Closed-form bounds for a C₂₀H₁₄ hydrocarbon with four hexagons in the Hubbard model

The molecule is C₂₀H₁₄, with the SMILES C=CC=Cc1cc2ccc3cccc4ccc(c1)c2c34. Its 20 carbons, numbered in that order, have one π orbital each, and the 23 bonds are 1–2–…–18, 19–20, 5–18, 7–19, 10–20, 14–20 and 17–19. The Hamiltonian is H = −t Σ hᵢⱼ + U Σ nᵢ↑nᵢ↓, where hᵢⱼ = Σσ (c†ᵢσ cⱼσ + h.c.) hops along a bond. Here t = 1 and U = 12, so energies are in units of t.

We bracket E₀, the lowest energy of this finite lattice model with 20 π electrons, from the bond graph and its spectrum. Working figures are rounded, while bounds come from interval arithmetic.

Bounds are rounded outwards (lower ones down, upper ones up), and working figures to the nearest. Gaps and percentages come from the printed bounds, and a percentage after “at least” is rounded down.

The graph is bipartite, with the 10 atoms 1, 3, 5, 7, 9, 11, 13, 15, 17 and 20 on one sublattice and 10 on the other, so by Lieb's theorem the ground state has spin 0. Its adjacency matrix A has no zero eigenvalues, and the eigenvalues are ±x, where y = x² solves y¹⁰ − 23y⁹ + 220y⁸ − … + 36 = 0. So x = 2.54485, 2.09913, 1.80194, 1.73205, 1.37680, 1.24698, 1 (twice), 0.47100 and 0.44504. Dropping the repulsion gives E₀ ≥ −2Σx ≥ −27.436.

At half filling the repulsion equals 6Σ(nᵢ − 1)². Give each atom all of its repulsion and half of each hop. Its d neighbours act as one orbital with hopping √d/2, so that star's lowest energy is 3 − √(9 + d). With one of degree 1, 12 of degree 2 and seven of degree 3, E₀ ≥ −0.1623 − 12×0.3167 − 7×0.4642 = −7.2121.

Langer and Mattis's bound splits H − 60 by spin, into two copies of Tσ + 3Σsᵢ(nᵢσ − ½), where Tσ is one spin's hopping and sᵢ = 2nᵢ,−σ − 1 = ±1 is conserved. With s the diagonal matrix of those signs, each is at least −½tr√(A² + 9 − 3(As + sA)). Changing sign on one sublattice reverses only the last term, so by concavity it can be dropped:
E₀ ≥ 60 − tr√(A² + 9) ≈ 60 − 2(3.9340 + 3.6615 + 3.4996 + 3.4641 + 3.3008 + 3.2488 + 2×3.1623 + 3.0367 + 3.0328) = −7.0058, and the certified bound is E₀ ≥ −7.006.

Counting closed walks avoids the eigenvalues. From tr A² = 46, Jensen's inequality gives E₀ ≥ 60 − 20√(23/10 + 9) ≥ −7.231. The graph has 23 bonds, 33 two-bond paths, 48 three-bond paths, seven three-armed stars and four 6-cycles, so tr A⁴ = 2×23 + 4×33 = 178 and tr A⁶ = 2×23 + 12×33 + 6×48 + 12×7 + 12×4 = 862. The Gauss rule with these moments of y = x² has nodes at the roots of 361y² − 2263y + 1992, 1.0592 and 5.2095, with weights 14.0207 and 5.9793. It can only overestimate √(y + 9), whose fourth derivative is negative, so E₀ ≥ −7.008, which recovers 99% of the 0.225 that Jensen lost.

For upper bounds, let the two spins fill the negative levels of −A with opposite staggered potentials ±Δ. At Δ = 5.8, with ω = √(x² + Δ²), each eigenvalue ±x contributes −x²/ω to the hopping energy and Δ/ω to the total staggered moment.

x | eigenvalues | ω | x²/ω | Δ/ω
2.54485 | 2 | 6.33374 | 1.02250 | 0.91573
2.09913 | 2 | 6.16817 | 0.71437 | 0.94031
1.80194 | 2 | 6.07347 | 0.53462 | 0.95497
1.73205 | 2 | 6.05310 | 0.49561 | 0.95819
1.37680 | 2 | 5.96117 | 0.31799 | 0.97296
1.24698 | 2 | 5.93253 | 0.26211 | 0.97766
1.00000 | 4 | 5.88558 | 0.16991 | 0.98546
0.47100 | 2 | 5.81909 | 0.03812 | 0.99672
0.44504 | 2 | 5.81705 | 0.03405 | 0.99707

The hopping energy is −7.51838, and the moment per atom is m = 0.968453. Each atom's double occupancy is (1 − mᵢ²)/4, and uneven moments only lower the total, so this spin-density wave's repulsion is at most 60(1 − m²) ≈ 3.72593, and E₀ ≤ −3.792. A self-consistent unrestricted determinant reaches −3.795, with |n↑ − n↓| = 0.99 (1), 0.97 (2, 3, 4, 6, 8, 9, 11, 12, 13, 15, 16, 18) and 0.96 (5, 7, 10, 14, 17, 19, 20) on the atoms in brackets.

A product of singlets puts the six-electron ground state on the hexagons {5, 6, 7, 17, 18, 19} and {10, 11, 12, 13, 14, 20} (at most −1.3998 each) and the two-electron one on 1–2, 3–4, 8–9 and 15–16 (6 − √40 = −0.3246 each). The other seven bonds average to zero, so E₀ ≤ −4.097.

With the product of singlets, −7.006 ≤ E₀ ≤ −4.097, a gap of 71% of that state's binding energy from separate atoms. A matrix-product state of bond dimension 200 reaches −4.974, so at least 30% of that gap is on the upper side. The ground state is also a trial state at any other U′, with energy E₀ + (U′ − 12)D, where D = Σ⟨nᵢ↑nᵢ↓⟩. Langer and Mattis's bound is −11.193 at U′ = 6.5 and −3.224 at U′ = 28, so (−3.224 + 4.974)/16 ≤ D ≤ (−4.974 + 11.193)/5.5. The mean double occupancy D/20 therefore lies between 0.005 and 0.057.